An SU(N) antiferromagnet on a graph of five sites and seven bonds

Each site has one of N colours A, B, …, and Pᵢⱼ swaps two sites. Enclose the lowest eigenvalue E₀ of
  (a) H = 2P₁₂ + 2P₁₃ + 3P₁₄ + 2P₂₃ + 3P₂₄ + 3P₃₄ + 4P₄₅, with N = 3
  (b) H = 4P₁₂ + P₁₃ + 3P₁₄ + P₂₃ + 3P₂₄ + 3P₃₄ + P₄₅, with N = 4
  (c) H = 4P₁₂ + 4P₁₃ + 3P₁₄ + 3P₂₃ + 4P₂₄ + 4P₃₄ + 3P₄₅, with N = 4
  (d) H = 2P₁₂ + 2P₁₃ + 4P₁₄ + 2P₂₃ + 4P₂₄ + 4P₃₄ + P₄₅, with N = 3

(a) Each swap is ±1, so E₀ ≥ −19. A group of sites is classified by Young diagrams of at most N rows, written by their row lengths. The sum of the swaps of a new site with the group equals the content of the new box, its column minus its row (Jucys and Murphy). Too few colours forbid the lowest contents. All the swaps within a group add up to the sum of its contents. Split H into the left sides of
  P₁₄ + P₂₄ + P₃₄ + P₄₅ ≥ −2: site 4's box has content at least 1 − N = −2
  2(P₁₂ + P₁₃ + P₁₄ + P₂₃ + P₂₄ + P₃₄) ≥ −4: the narrowest diagram has contents 0, −1, −2, 1
  3P₄₅ ≥ −3
The shared terms add up: 3 + 1 = 4 for P₄₅; 1 + 2 = 3 for P₁₄, P₂₄, P₃₄. So E₀ ≥ −9.

For an upper bound, take the antisymmetric states of colours ABC on sites 1, 2 and 3; AB on sites 4 and 5. A swap is −1 within a group, and between groups its mean is the chance that the two colours agree. So ⟨H⟩ = 2·(−1) + 2·(−1) + 3·(1/3) + 2·(−1) + 3·(1/3) + 3·(1/3) + 4·(−1) = −7.

Hence −9 ≤ E₀ ≤ −7, a gap of 15% of the trial energy's depth below the spectrum's mean (at 19/3). Numerically (uncertified) E₀ ≈ −7.0000, so the lower bound has all of the slack.

(b) Each swap is ±1, so E₀ ≥ −16. The swaps of two new sites with a group add up to their two contents minus their own swap, which must be 1 if their boxes share a row and −1 if they share a column. Split H into the left sides of
  P₁₂ + P₁₃ + P₂₄ + P₃₄ ≥ −4: adding 1 and 4 to {2, 3} gives at least −2 − 3 + 1 from (1, 1), −1 + 0 − 1 from (2)
  P₁₂ + P₁₄ + P₂₃ + P₃₄ ≥ −4: adding 1 and 3 to {2, 4} gives at least −2 − 3 + 1 from (1, 1), −1 + 0 − 1 from (2)
  P₁₄ + P₂₄ + P₃₄ + P₄₅ ≥ −3: site 4's box has content at least −3
  2P₁₂ + P₁₄ + P₂₄ ≥ −4
Here 2 + 1 + 1 = 4 for P₁₂; 1 + 1 + 1 = 3 for P₁₄, P₂₄, P₃₄. So E₀ ≥ −15.

For an upper bound, take the antisymmetric states of colours ABCD on sites 1, 2, 3 and 4; A on site 5. So ⟨H⟩ = 4·(−1) − 1 + 3·(−1) − 1 + 3·(−1) + 3·(−1) + 1/4 = −59/4 = −14.75.

Hence −15 ≤ E₀ ≤ −14.75, a gap of 1.3% of the trial energy's depth below the spectrum's mean (at 4). Numerically E₀ ≈ −14.8310, so the lower bound has 68% of the slack.

(c) Each swap is ±1, so E₀ ≥ −25. Split H into the left sides of
  P₁₂ + P₁₃ + P₂₄ + P₃₄ ≥ −4: adding 1 and 4 to {2, 3} gives at least −2 − 3 + 1 from (1, 1), −1 + 0 − 1 from (2)
  3(P₁₄ + P₂₄ + P₃₄ + P₄₅) ≥ −9: site 4's box has content at least −3
  3P₁₂ + 3P₁₃ + 3P₂₃ ≥ −9
Here 3 + 1 = 4 for P₁₂, P₁₃; 1 + 3 = 4 for P₂₄, P₃₄. So E₀ ≥ −22.

For an upper bound, take the antisymmetric states of colours ABCD on sites 1, 2, 3 and 4; A on site 5. So ⟨H⟩ = 4·(−1) + 4·(−1) + 3·(−1) + 3·(−1) + 4·(−1) + 4·(−1) + 3·(1/4) = −85/4 = −21.25.

Hence −22 ≤ E₀ ≤ −21.25, a gap of 2.7% of the trial energy's depth below the spectrum's mean (at 25/4). Numerically E₀ ≈ −21.8655, so the upper bound has 82% of the slack.

(d) Each swap is ±1, so E₀ ≥ −19. Split H into the left sides of
  P₁₄ + P₂₄ + P₃₄ ≥ −2: site 4's box has content at least −2
  P₁₄ + P₂₄ + P₃₄ + P₄₅ ≥ −2: site 4's box has content at least −2
  2(P₁₂ + P₁₃ + P₁₄ + P₂₃ + P₂₄ + P₃₄) ≥ −4: the narrowest diagram has contents 0, −1, −2, 1
Here 1 + 1 + 2 = 4 for P₁₄, P₂₄, P₃₄. So E₀ ≥ −8.

For an upper bound, take the antisymmetric states of colours ABC on sites 1, 2 and 4; B on site 3; B on site 5. So ⟨H⟩ = 2·(−1) + 2·(1/3) + 4·(−1) + 2·(1/3) + 4·(−1) + 4·(1/3) + 1/3 = −7.

Hence −8 ≤ E₀ ≤ −7, a gap of 7.5% of the trial energy's depth below the spectrum's mean (at 19/3). Numerically E₀ ≈ −7.8102, so the upper bound has 81% of the slack.